Two charged anyons with statistics parameter 1/2 in a trap, between two solvable couplings

Two anyons in a plane gain the phase exp(iπα), α = 1/2, on exchange, and their wavefunction vanishes at contact. They have H = ½(p₁² + p₂² + r₁² + r₂²) + V in oscillator units, with V = 8/r at distance r. E is the lowest level with relative angular momentum −2 + α and an unexcited centre of mass.

Bounds are rounded outwards (lower ones down, upper ones up), and λ's fraction of the way between the solvable couplings is rounded down. Relative errors come from the printed numbers.

Write the state as f(r) times the free r^(3/2) exp(−r²/4). On f, H = 7/2 + K + V, and means ⟨…⟩ have the weight r⁴ exp(−r²/2). Here Krᵏ = k rᵏ − k(k + 3) rᵏ⁻². With V = λ/r and ε = E − 7/2, f = Σcₖrᵏ needs k(k + 3)cₖ = λcₖ₋₁ + (k − 2 − ε)cₖ₋₂, with c₀ = 1.

To end at degree 3 the series needs ε = 3, and then c₁ = (1/4)λ, c₂ = −3/10 + (1/40)λ², c₃ = −(2/45)λ + (1/720)λ³ and c₄ = 3/280 − (5/2016)λ² + (1/20160)λ⁴. The largest zero of c₄, λ² = 25 + √409, λ ≈ 6.72486, gives the nodeless ground state f ≈ 1 + 1.681r + 0.8306r² + 0.1235r³.

To end at degree 4 the series needs ε = 4, and then c₁ = (1/4)λ, c₂ = −2/5 + (1/40)λ², c₃ = −(23/360)λ + (1/720)λ³, c₄ = 1/35 − (41/10080)λ² + (1/20160)λ⁴ and c₅ = (233/100800)λ − (11/80640)λ³ + (1/806400)λ⁵. The largest zero of c₅, λ² = 55 + √1161, λ ≈ 9.43787, gives likewise f ≈ 1 + 2.359r + 1.827r² + 0.5646r³ + 0.05982r⁴.

ε(λ) is concave, being a minimum of linear functions, and λ = 8 lies at least 0.47000 of the way from 6.72486 to 9.43787, so ε ≥ 3 + 0.47000 ≥ 3.470. The two exact states, used as trial states, give the tangents 3 + 1.27514 × 0.38471 ≤ 3.491 and 4 − 1.43787 × 0.35401 ≤ 3.491, whose slopes are their means of 1/r. The chord can be rescaled. Give the first problem 0.54 of the relative kinetic energy and 0.488 of the trap, and the second the rest. They use 6.72486(0.54³ × 0.488)^¼ + 9.43787(0.46³ × 0.512)^¼ ≈ 7.9999 of λ, so ε ≥ (11/2)√(0.54 × 0.488) + (13/2)√(0.46 × 0.512) − 5/2 ≥ 3.4778.

At λ = 8 itself, take ε = 3.454, the best from a scan, and stop at degree 4, working with exact coefficients and rounding only for display:
f ≈ 1 + 2r + 1.2546r² + 0.28493r³ + 0.016260r⁴
(K + V − 3.454)f ≈ 0.0007198r³ + 0.008878r⁴.
Both are positive, so Barta gives ε ≥ 3.454.
With 3.65 and degree 3:
f ≈ 1 + 2r + 1.235r² + 0.25444r³
(K + V − 3.65)f ≈ −0.002194r² − 0.1654r³.
Their signs differ everywhere, so the mean energy is lower and ε ≤ 3.65.

⟨Krᵏ⟩ = 0 and ⟨r⟩ = μ = (8/3)√(2/π) ≈ 2.127692 give ⟨r²⟩ = 5, ⟨r³⟩ = 6μ, ⟨r⁴⟩ = 35, ⟨r⁵⟩ = 48μ, ⟨r⁶⟩ = 315, ⟨r⁷⟩ = 480μ and ⟨r⁸⟩ = 3465. So Barta's unrounded f has ⟨f²⟩ ≈ 337.98, mean 3.454 + 0.0264649 and variance 0.000147. The series ends at degree 5 with one change of sign at λ ≈ 7.175, where the second level is therefore at least 5, and it rises with λ, so Temple subtracts 0.000147/(5 − 3.4804649).

Against the estimate ε ≈ 3.48038444 from 14 powers:
method | ε | relative error
chord | ≥ 3.470 | 0.30%
rescaled chord | ≥ 3.4778 | 0.074%
series of degree 4 | ≥ 3.454 | 0.76%
Temple | ≥ 3.480368 | 0.00047%
better tangent | ≤ 3.491 | 0.31%
series of degree 3 | ≤ 3.65 | 4.9%
mean of Barta's f | ≤ 3.480465 | 0.0023%
Hence 6.980368 ≤ E ≤ 6.980465.